Stability against breakup of a trion on a neutral donor with hole mass 5 and electron mass 1 in a plane

Five point charges move in a continuous plane, with H = Σ pᵢ²/2mᵢ + Σᵢ<ⱼ qᵢqⱼ/rᵢⱼ and ħ = 1. Particles 1 to 5 have charges +1, +1, −1, −1, −1 and masses ∞, 5, 1, 1, 1. E is the bottom of the spectrum. No exclusion principle is imposed, as if identical particles were bosons or all had different internal states. Labels such as 13 name groups of particles. Is there a bound state, and by how much?

All bounds are rounded outwards (lower ones down, upper ones up). Percentages come from the printed numbers and, except the first trial function's, are rounded down.

By the HVZ theorem the continuum starts at the lowest breakup into two fragments. A trial energy proves binding only against lower bounds on those. A fragment with no attraction counts as 0, and a pair with attraction −g/r and ν = 1/mᵢ + 1/mⱼ has −2g²/ν. Triples are bounded below by a verified local energy (Barta) or by their pairs, and quadruples by a splitting into triples. Upper bounds come from Gaussians or from their own breakups. Rounded outwards:
13, 14, 15: g = 1, ν = 1, energy −2
23, 24, 25: g = 1, ν = 1.2, energy [−1.6667, −1.6666]
123, 124, 125: [−2.2812, −2.2545], at least 12% below its pair 13
134, 135, 145: [−2.2576, −2.2402], at least 12% below its pair 13
234, 235, 245: [−1.8700, −1.8573], at least 11% below its pair 23
1234, 1235, 1245: [−5.5180, −4.2790]
1345: [−3.0067, −2.2402]
2345: [−2.5063, −1.8573]

The breakups, up to symmetry, are:
fragments | their charges | energy
1234 + 5 | 0, −1 | [−5.5180, −4.2790]
134 + 25 | −1, 0 | [−3.9243, −3.9068]
234 + 15 | −1, 0 | [−3.8700, −3.8573]
123 + 45 | +1, −2 | [−2.2812, −2.2545]
1345 + 2 | −2, +1 | [−3.0067, −2.2402]
2345 + 1 | −2, +1 | [−2.5063, −1.8573]
345 + 12 | −3, +2 | 0
The lowest is 1234 + 5.

A first trial function is exp(−Σ aᵢⱼrᵢⱼ²), with a₁₃ = a₁₄ = a₁₅ = 0.41, a₂₃ = a₂₄ = a₂₅ = 0.31 and the rest zero. Its kinetic energy is Σaν ≈ (3 × 0.41 × 1 + 3 × 0.31 × 1.2) ≈ 2.35. Each ⟨1/r⟩ is √(2π/Ω), where Ω is the pair's resistance in a network of conductances aᵢⱼ: Ω₁₂ = 1.888, Ω₁₃ = Ω₁₄ = Ω₁₅ = 1.739, Ω₂₃ = Ω₂₄ = Ω₂₅ = 2.001, Ω₃₄ = Ω₃₅ = Ω₄₅ = 2.778. The potential energy is 1.824 − 3 × 1.901 − 3 × 1.772 + 3 × 1.504 ≈ −4.68. The total, about −2.33, is 58% short of −5.5180.

Sums of such Gaussians, symmetrized and with every aᵢⱼ locally optimized as a random search adds terms, under a growing cap on their widths, give in ball arithmetic the upper bounds U. Margins are relative, and rounded down.
Gaussians | U | margin below −5.5180 | below −4.2790 (no proof) | seconds
1 | −3.42 | −38.1% | −20.1% | 0.02
4 | −4.37 | −20.9% | 2.12% | 0.1
12 | −4.72 | −14.5% | 10.3% | 0.8
35 | −4.7885 | −13.3% | 11.9% | 2.4
100 | −4.8035 | −13.0% | 12.2% | 7.9
300 | −4.8056 | −13.0% | 12.3% | 45

The best U is 0.53 below the fragments' own upper bound, but two upper bounds prove nothing. Binding stays unproved until 1234 + 5 can be shown to lie above −4.8056. A separate splitting of H into triples gives E ≥ −7.914, so the binding energy is at most 3.64.

In the last trial state (⟨1/r⟩ is rounded so as to raise the energy, and ⟨r⟩ is uncertified):
pairs | qᵢqⱼ | ⟨1/r⟩ | ⟨r⟩ | ⟨r⟩ of the pair alone
12 | +1 | 1.9752 | 0.650 | –
13, 14, 15 | −1 | 2.8104 | 0.746 | 0.500
23, 24, 25 | −1 | 2.5142 | 0.801 | 0.600
34, 35, 45 | +1 | 1.4626 | 1.11 | –